The Neumann gap of a polyomino of 26 squares

· · A · B · ·
C D E F G H ·
· I J K L M N
· O P Q R S ·
T U V W X · ·
· Y Z · · · ·

With ∂ψ/∂n = 0 on the boundary of these 26 unit squares, the continuum −∇² has λ₁ = 0. Bound λ₂. How good are the upper bounds from its area and moments?

Bounds are rounded outwards (lower ones down, upper ones up). Widths and ratios come from the printed bounds.

Let m be the mean of ψ on a square. Over adjacent pairs, Σ(m − m′)² ≤ ∫|∇ψ|², and the variance within the squares is at most ∫|∇ψ|²/π². Adding the variances between and within them gives 1/λ₂ ≤ 1/a + 1/π², where a is the gap of the squares' graph Laplacian.

Dropping DI, FK, GL, HM, OP, PQ, QR, RS, UV, VW, WX and YZ leaves a tree. Join every pair of squares by its path. By Cauchy–Schwarz, 26/a is at most the largest total length of the paths through one link.

link | smaller side | sizes | each side's summed distances to it | total length
JK | KLMNQRSWX | 9, 17 | 17, 41 | 9×17 + 17×17 + 9×41 = 811
EJ | ABCDEFGH | 8, 18 | 13, 46 | 8×18 + 18×13 + 8×46 = 746
KL | LMNRSX | 6, 20 | 8, 61 | 6×20 + 20×8 + 6×61 = 646
IJ | IOTUY | 5, 21 | 9, 53 | 5×21 + 21×9 + 5×53 = 559
IO | OTUY | 4, 22 | 5, 74 | 4×22 + 22×5 + 4×74 = 494
EF | BFGH | 4, 22 | 5, 68 | 4×22 + 22×5 + 4×68 = 470
OU | TUY | 3, 23 | 2, 96 | 3×23 + 23×2 + 3×96 = 403
FG | BGH | 3, 23 | 2, 90 | 3×23 + 23×2 + 3×90 = 385
LM | MNS | 3, 23 | 2, 84 | 3×23 + 23×2 + 3×84 = 367
JP | PVZ | 3, 23 | 3, 61 | 3×23 + 23×3 + 3×61 = 321
LR | RX | 2, 24 | 1, 86 | 2×24 + 24×1 + 2×86 = 244
PV | VZ | 2, 24 | 1, 84 | 2×24 + 24×1 + 2×84 = 240
DE | CD | 2, 24 | 1, 74 | 2×24 + 24×1 + 2×74 = 220
KQ | QW | 2, 24 | 1, 72 | 2×24 + 24×1 + 2×72 = 216
TU | T | 1, 25 | 0, 120 | 25 + 120 = 145
UY | Y | 1, 25 | 0, 120 | 25 + 120 = 145
BG | B | 1, 25 | 0, 114 | 25 + 114 = 139
GH | H | 1, 25 | 0, 114 | 25 + 114 = 139
RX | X | 1, 25 | 0, 110 | 25 + 110 = 135
MN | N | 1, 25 | 0, 108 | 25 + 108 = 133
MS | S | 1, 25 | 0, 108 | 25 + 108 = 133
VZ | Z | 1, 25 | 0, 108 | 25 + 108 = 133
CD | C | 1, 25 | 0, 98 | 25 + 98 = 123
QW | W | 1, 25 | 0, 96 | 25 + 96 = 121
AE | A | 1, 25 | 0, 76 | 25 + 76 = 101

So a ≥ 26/811 and λ₂ ≥ 0.0319. The full Laplacian has the diagonal (1, 1, 1, 3, 4, 3, 4, 2, 3, 4, 4, 4, 4, 1, 3, 4, 4, 4, 2, 1, 4, 4, 3, 2, 2, 2). With 0.224 taken off it, the pivots are 0.776, 0.776, 0.776, 1.49, 1.81, 2.23, 2.04, 1.29, 1.77, 1.80, 1.90, 1.81, 1.42, 0.073, −6.74, 9.21, 4.84, 3.83, 1.16, 0.776, 1.96, 2.79, 2.20, 1.07, 1.12, 0.00035. Only O's is negative, so a > 0.224 and λ₂ ≥ 0.219. From above, try a bilinear ψ with these corner values:

  ·   ·  −1   0 −19 −19   ·   ·
  8   7   2  −3 −14 −19 −21   ·
  8   7   4  −2 −10 −17 −21 −23
  ·  11   9   2  −6 −14 −19 −23
 24  19  14   7  −2  −9 −16   ·
 23  22  19  13   0  −4   ·   ·
  ·  22  21  20   ·   ·   ·   ·

Summed from A to Z, ∫|∇ψ|² = (60 + 100 + 6 + 106 + 196 + 588 + 274 + 64 + 160 + 376 + 480 + 412 + 160 + 64 + 336 + 444 + 556 + 460 + 316 + 76 + 196 + 436 + 838 + 264 + 34 + 220)/6 = 3611/3, ∫ψ² = (30 + 11386 + 2028 + 952 + 100 + 2184 + 8236 + 13720 + 2242 + 568 + 816 + 5176 + 11422 + 16672 + 6486 + 2526 + 280 + 2392 + 7726 + 17458 + 12418 + 6538 + 1144 + 636 + 15892 + 12094)/36 = 80561/18 and ∫ψ = 7/4. Without its mean, ψ gives λ₂ ≤ 0.269. On triangles of diameter h, Crouzeix–Raviart elements with Liu's correction, and conforming linear ones, give these lower and upper bounds:

h | edges | lower | upper | width/upper | time
1 | 171 | 0.234 | 0.269 | 13% | 9 ms
1/2 | 654 | 0.243 | 0.257 | 5.4% | 20 ms
1/4 | 2556 | 0.2474 | 0.2524 | 2.0% | 40 ms
1/8 | 10104 | 0.2488 | 0.2508 | 0.80% | 0.4 s (also bounding λ₃ to λ₆)

From the picture's lower left corner, the centroid is (83/26, 40/13), the variances of x and y are 5437/2028 and 1063/507, and their covariance is 82/169. So 2x + y, less its mean, gives λ₂ ≤ 0.339, which is 1.4 times the table's 0.2508. The disc of equal area (Szegő–Weinberger) gives 1.8412²π/26 ≤ 0.410, or 1.6 times.